How much charge puts FBe¹²⁺'s 2pπ level at −12.5?

An electron in ℝ³ has H = −½Δ − λ(9/r_A + 4/r_B) in atomic units, with A and B fixed 0.4 apart. 2pπ is the lowest level with axial angular momentum 1. We enclose the coupling λ at which its energy is −12.5.

Bounds are rounded outwards (lower ones down, upper ones up), and the denominator ⟨P·WP⟩ is rounded down. Gaps come from the printed bounds.

Put ξ = (r_A+r_B)/0.4, η = (r_B−r_A)/0.4 and ψ = (x+iy)e^(−ξ)P(ξ,η), with AB along z. Times 2r_Ar_B, the equation becomes LP = λWP, with W = 5.2ξ + 2η ≥ 3.2 and
LP = −(ξ²−1)(P_ξξ − 2P_ξ) − 4ξ(P_ξ − P) − (1−η²)(P_ηη − P) + 4ηP_η.
L is symmetric for the weight [(ξ²−1)(1−η²)]e^(−2ξ), under which ξ and η are independent, with ⟨ξ⟩ = 13/6, ⟨ξ²⟩ = 16/3, ⟨ξ³⟩ = 15, ⟨ξ⁴⟩ = 289/6, ⟨η²⟩ = 1/5, ⟨η⁴⟩ = 3/35, ⟨η⁶⟩ = 1/21 and ⟨η⁸⟩ = 1/33.

λ is the lowest eigenvalue of this problem, and Temple's bound needs a floor ρ under the second. The values of 1/λ are the eigenvalues of the attraction relative to −½Δ + 12.5. For one charge Z they are (1/5)Z times 1/2 (once), 1/3, 1/4, …, from hydrogen's levels at m = 1. By Weyl's inequality, the sum's second is at most A's second plus B's first. So 1/λ₂ ≤ (9/5)(1/3) + (4/5)(1/2), and ρ = 1 will do. Adding the two top ones already gives λ ≥ 10/13.

L acts as
L(1) = 1 + 4ξ − η²,
L(η) = 5η + 4ξη − η³,
L(η²) = −2 + 11η² + 4ξη² − η⁴,
L(ξ) = −2 − 3ξ + 6ξ² − ξη²,
so P = 18 + ξ + 8η + 3η² has LP = 10 + 69ξ + 40η + 6ξ² + 32ξη + 15η² + 11ξη² − 8η³ − 3η⁴ and WP = 93.6ξ + 36η + 5.2ξ² + 43.6ξη + 16η² + 15.6ξη² + 6η³.
Then ⟨P·LP⟩/⟨P·WP⟩ ≈ 4373.419/5293.640, the mean, is between 0.82616 and 0.82617, so λ ≤ 0.82617. The residual f = LP − 0.83WP is
10 − 8.688ξ + 10.12η + 1.684ξ² − 4.188ξη + 1.72η² − 1.948ξη² − 12.98η³ − 3η⁴.
Averaged over η, f² is about 107.76 − 190.71ξ + 120.06ξ² − 30.573ξ³ + 2.8359ξ⁴, and its exact coefficients give ⟨f²⟩ ≤ 12.9. The variance is at most ⟨f²/W⟩/⟨P·WP⟩, and W ≥ 3.2 puts that under 12.9/(3.2×5293.640) ≤ 0.000762. Temple's bound, mean − variance/(ρ − mean), is λ ≥ 0.82616 − 0.000762/(1 − 0.82617) ≥ 0.8217.

Goerisch's device recovers what W ≥ 3.2 wastes: for any polynomial w, ⟨f²/W⟩ ≤ 2⟨fw⟩ − ⟨Ww²⟩ + ⟨(f−Ww)²⟩/3.2. From 4.04 at w = 0, the best w of degrees (0,1) in ξ and η gives 2.36 (λ ≥ 0.82359), (1,2) gives 1.73 (λ ≥ 0.82427), (1,4) gives 1.38 (λ ≥ 0.82466), (2,6) gives 0.974 (λ ≥ 0.82510) and (4,8) gives 0.861 (λ ≥ 0.82522).

At w = 0, dropping any term but the 18 from 18 + ξ + 8η + 3η² leaves [0.735, 0.839] without 8η, [0.805, 0.828] without 3η² and [0.815, 0.827] without ξ.

Lehmann's method maximizes Temple's bound over all P of given degrees in ξ and η, still with ρ = 1. The small w has the same degrees as P, and the large w, which the gap refers to, one more in ξ and two more in η. Each row raises whichever degree turns out to help more.
degrees | λ ≥ (small w) | λ ≥ (large w) | λ ≤ | gap/λ | time
(0,0) | 0.724 | 0.798 | 0.841 | 5.2% | 1 ms
(0,1) | 0.8027 | 0.8181 | 0.8278 | 1.2% | 2 ms
(0,2) | 0.8183 | 0.8232 | 0.8267 | 0.42% | 3 ms
(1,2) | 0.82449 | 0.82533 | 0.82594 | 0.074% | 7 ms
(2,2) | 0.82508 | 0.82559 | 0.82590 | 0.038% | 20 ms
(2,3) | 0.825727 | 0.825804 | 0.825872 | 0.0082% | 20 ms
(3,3) | 0.825822 | 0.825848 | 0.825869 | 0.0025% | 40 ms
(4,3) | 0.8258409 | 0.8258575 | 0.8258676 | 0.0012% | 70 ms
(4,4) | 0.8258609 | 0.8258639 | 0.8258671 | 0.00039% | 0.1 s

By scaling, charges 9 and 4 at the distance 0.4λ have the energy (−12.5)/λ². By the virial theorem, distance times energy falls as they part, so FBe¹²⁺ at 0.4 has 2pπ below (−12.5)/0.825868 ≤ −15.13.